Delsarte–Yudin bounds for 14 particles on the sphere S² with the attractive–repulsive power law r³ − 5r

N = 14 classical particles lie on the unit sphere in ℝ³, and r is the chord between two. The energy E sums r³ − 5r over all 91 pairs, and E₀ is its minimum. Particles may coincide.

Bounds are rounded outwards (lower ones down, upper ones up). Gaps and the slack on the trial come from the printed bounds, and shares of the slack are rounded so that they add up.

Write r³ − 5r as f(t), with t = x·y = 1 − r²/2. The zonal polynomials of S² are P₁ = t, P₂ = (3t² − 1)/2, P₃ = (5t³ − 3t)/2, P₄ = (35t⁴ − 30t² + 3)/8, P₅ = (63t⁵ − 70t³ + 15t)/8, … By the addition theorem, each structure factor S_k = 1 + (1/7) Σ_pairs P_k(t) is a sum of squares. For h = Σ c_k P_k,
E = 98 c₀ − 7 h(1) + Σ_pairs (f − h) + 7 Σ_(k≥1) c_k S_k,
so E₀ ≥ 98 c₀ − 7 h(1) if h ≤ f and c₁, c₂, … ≥ 0. Numerically f = −3.47 − 0.114 P₁ + 1.71 P₂ + 0.541 P₃ + 0.289 P₄ + 0.183 P₅ + 0.127 P₆ + … The negative P₁ term rules out h = f.

Linear programs find h, and interval arithmetic proves h ≤ f. The dual optimum (uncertified) gives a particle w partners at each contact point t, and its first negative S_k shows the least degree worth trying next.
degree | t (w) with w ≥ 0.01 | f(t) | lower bound | next S_k ≤ −0.002 (k ≤ 30) | seconds
1 | 0.167 (13) | −4.303 | −391.7 | S₂ = −5.0 | <0.01
2 | 0.531 (13) | −3.934 | −358.0 | S₃ = −4.5 | 0.03
3 | −0.22 (4.8), 0.645 (8.2) | −3.999, −3.615 | −341.64 | S₄ = −1.6 | 0.04
4 | −0.048 (5.6), 0.702 (7.4) | −4.204, −3.4 | −340.87 | S₅ = −2.2 | 0.03
5 | −0.405 (2.2), 0.227 (5.5), 0.756 (5.3) | −3.671, −4.295, −3.152 | −338.81 | S₆ = −0.040 | 0.04
7 | −0.301 (3), 0.344 (5.6), 0.788 (4.4) | −3.868, −4.224, −2.98 | −338.64 | S₈ = −1.1 | 0.05
9 | −0.395 (2), 0.003 (2.1), 0.383 (4.6), 0.785 (4.4) | −3.691, −4.245, −4.183, −2.997 | −338.61 | S₁₄ = −1.7 | 0.06
14 | −0.403 (1.8), −0.138 (1.2), 0.238 (3.1), 0.464 (2.7), 0.788 (4.2) | −3.675, −4.11, −4.291, −4.067, −2.98 | −338.60 | S₁₆ = −0.13 | 0.06
30 | −0.404 (1.8), −0.124 (1.3), 0.187 (0.18), 0.263 (3.2), 0.476 (2.3), 0.788 (4.2) | −3.673, −4.126, −4.302, −4.281, −4.046, −2.98 | −338.60 | – | 0.07

The best of 300 descents has, numerically, the point group Cs, 9 kinds of site and the Delaunay coordinations 4 (×2), 5 (×9), 6 (×2), 7 (×1), with t from −0.835 to 0.808. Its S_k start 3.9, 0.028, 0.12, 0.0099, 0.060, 0.099. Its verified energy gives −338.60 ≤ E₀ ≤ −336.26. Random positions average −315.47, so the correlation energy (the amount that the upper bound saves) is 20.79. Relative to the correlation energy, the gap is 267% at degree 1, 105% at 2, 26% at 3, 22% at 4, 12% at 5, 11% at 7, 11% at 9, 11% at 14 and 11% at 30.

A short certificate is exactly
h = −3.5491 + 1.425 P₂ + 0.646 P₃ + 0.038 P₄ + 0.154 P₅,
with h ≤ f proved on 23 subintervals. It has h(1) = −1.2861 against f(1) = 0, so E₀ ≥ −338.81. Its slack on the trial is 2.55. From unrounded values, the S_k supply 34.3% of that, including S₂ (10.9%), S₃ (20.7%) and S₅ (2.6%). The table shares out the rest, assigning the trial's pairs to the nearest local minimum of f − h.
t | P₂, P₃, P₄, P₅ | f | h | pairs | share of slack
−0.404 | −0.255, 0.441, −0.121, −0.265 | −3.6732 | −3.6732 | 26 | 59.1%
0.225 | −0.424, −0.309, 0.196, 0.327 | −4.2952 | −4.2952 | 33 | 3.0%
0.757 | 0.36, −0.051, −0.337, −0.419 | −3.1469 | −3.1470 | 32 | 3.6%

The same h gives E₀ ≥ −1.77455N² + 0.64305N for every N.
N | lower | upper
12 | −247.82 | −245.88
13 | −291.54 | −289.32
14 | −338.81 | −336.26
15 | −389.63 | −386.69
16 | −444.00 | −440.56